The lowest ¹S level of Be²⁺, with all forces screened at κ = 2

Two electrons move in continuous space around a fixed nucleus of charge 4. In atomic units,
H = p₁²/2 + p₂²/2 − 4exp(−2r₁)/r₁ − 4exp(−2r₂)/r₂ + exp(−2r₁₂)/r₁₂.
The ¹S sector has L = 0, even parity and symmetry in the positions of 1 and 2. Its continuum starts at E∞, the screened 1s energy of Be³⁺. Enclose its lowest level E₁, relative to the binding energy B₁ = E∞ − E₁, taking the bound on E₂ from a homotopy.

Bounds and the final range are rounded outwards (lower ends down, upper ends up). Gaps and shortfalls come from the printed numbers, unless stated otherwise.

The start. Dropping exp(−2r₁₂)/r₁₂ leaves H(0), two electrons in −4exp(−2r)/r. Counting nodes in interval arithmetic gives −2.36987236 ≤ E∞ ≤ −2.36987235. Every other orbital lies above −0.050, and twice that exceeds E∞, so below E∞ one electron stays in 1s. Screening raises a level by between 0 and 8:
orbital | Coulomb | screened ≥ | Coulomb + 8
1s | −8.000 | −2.370 | 0
There is no 2s level below −0.05.
Adding E∞, the lowest ¹S levels of H(0) are at least −4.740 (1s²) and −2.420 (all the rest).

The homotopy. H(t) = H(0) + t exp(−2r₁₂)/r₁₂ increases with t, so E₂ ≥ −2.42, which is H(0)'s bound, holds at t = 1 too, with no intermediate step.

Temple and Lehmann. Take the bound on E₂ as ρ = −2.42. No level lies between E₁ and ρ, so (H − E₁)(H + 2.42) ≥ 0. Any ψ with ⟨H⟩ < −2.42 and variance σ² then gives E₁ ≥ ⟨H⟩ − σ²/(−2.42 − ⟨H⟩). Temple's bound uses the lowest Rayleigh–Ritz function, and Lehmann's the function that maximizes the right-hand side, among
ψ = P(Ω) exp(−4r₁ − 2.6r₂) + P(Ω − 2) exp(−8.8r₁ − 8.8r₂) + (1 ↔ 2),
where each P(n) is any polynomial of degree n in r₁, r₂, r₁₂ (absent for n < 0). The table gives the Ritz upper bound, that function's variance, the two lower bounds, and the gap from Lehmann to Ritz.
Ω | terms | Ritz | σ² | Temple | Lehmann | gap/B₁ | seconds
0 | 1 | −3.8 | 4.39 | −7.0 | −7.0 | 2.1 | 0.01
1 | 4 | −3.87 | 2.13 | −5.4 | −4.69 | 0.53 | 0.01
2 | 11 | −3.902 | 0.154 | −4.01 | −3.945 | 0.028 | 0.03
3 | 23 | −3.9037 | 0.0277 | −3.923 | −3.9132 | 0.0062 | 0.07
4 | 42 | −3.90395 | 0.00383 | −3.9066 | −3.9054 | 9.5e-4 | 0.1
5 | 69 | −3.903968 | 5.57e-4 | −3.90435 | −3.90416 | 1.3e-4 | 0.3
6 | 106 | −3.903970 | 6.43e-5 | −3.904014 | −3.903995 | 1.6e-5 | 2
7 | 154 | −3.9039706 | 1.34e-5 | −3.9039797 | −3.9039753 | 3.1e-6 | 4
Interval arithmetic certifies −3.9039753 ≤ E₁ ≤ −3.9039706, and the upper bound gives the scale B₁ ≈ 1.534.

A certificate of 8 terms:
ψ = (1 − 1.5r₂ + 0.33r₁₂ + 0.9r₂² + 2.3r₁² − 0.15r₁₂² − 3r₁²r₂ + 1.6r₁²r₂²) exp(−4r₁ − 2.6r₂) + (1 ↔ 2)
has ⟨H⟩ ≈ −3.8878 and σ² ≈ 0.137. Subtracting 0.137/1.4678 gives E₁ ≥ −3.982, which is 0.051 B₁ short of the upper bound. Refitting without each term in turn, with unrounded coefficients, multiplies the shortfall by 81, 12, 9.4, 7.1, 2.9, 2.3, 2.9, 3.4.

Uncertified moments of three trial functions for E₁, where a cusp is the mean logarithmic slope of ψ at contact:
function | Ritz, Ω = 2 | Lehmann, Ω = 2 | Ritz, Ω = 7
⟨r₁⟩ = ⟨r₂⟩ | 0.5094 | 0.5081 | 0.5105
⟨r₁₂⟩ | 0.7657 | 0.7609 | 0.7678
⟨1/r₁₂⟩ | 1.820 | 1.818 | 1.817
cusp in r₁ (Kato's value: −4) | −3.934 | −3.987 | −4.000
cusp in r₁₂ (Kato's value: 0.5) | 0.313 | 0.408 | 0.498

What follows. One unit of energy is about 27.211 eV, and the approximate values come from the lower ends. The last 2 columns show how far each lower bound falls short of the best upper one, divided by that level's scale.
k | Bₖ | ≈ Bₖ in eV | H(0) | Lehmann
1 | 1.5340982 to 1.5341030 | 41.7 | 0.54 | 3.1e-6
Any second ¹S level is bound by at most 0.051.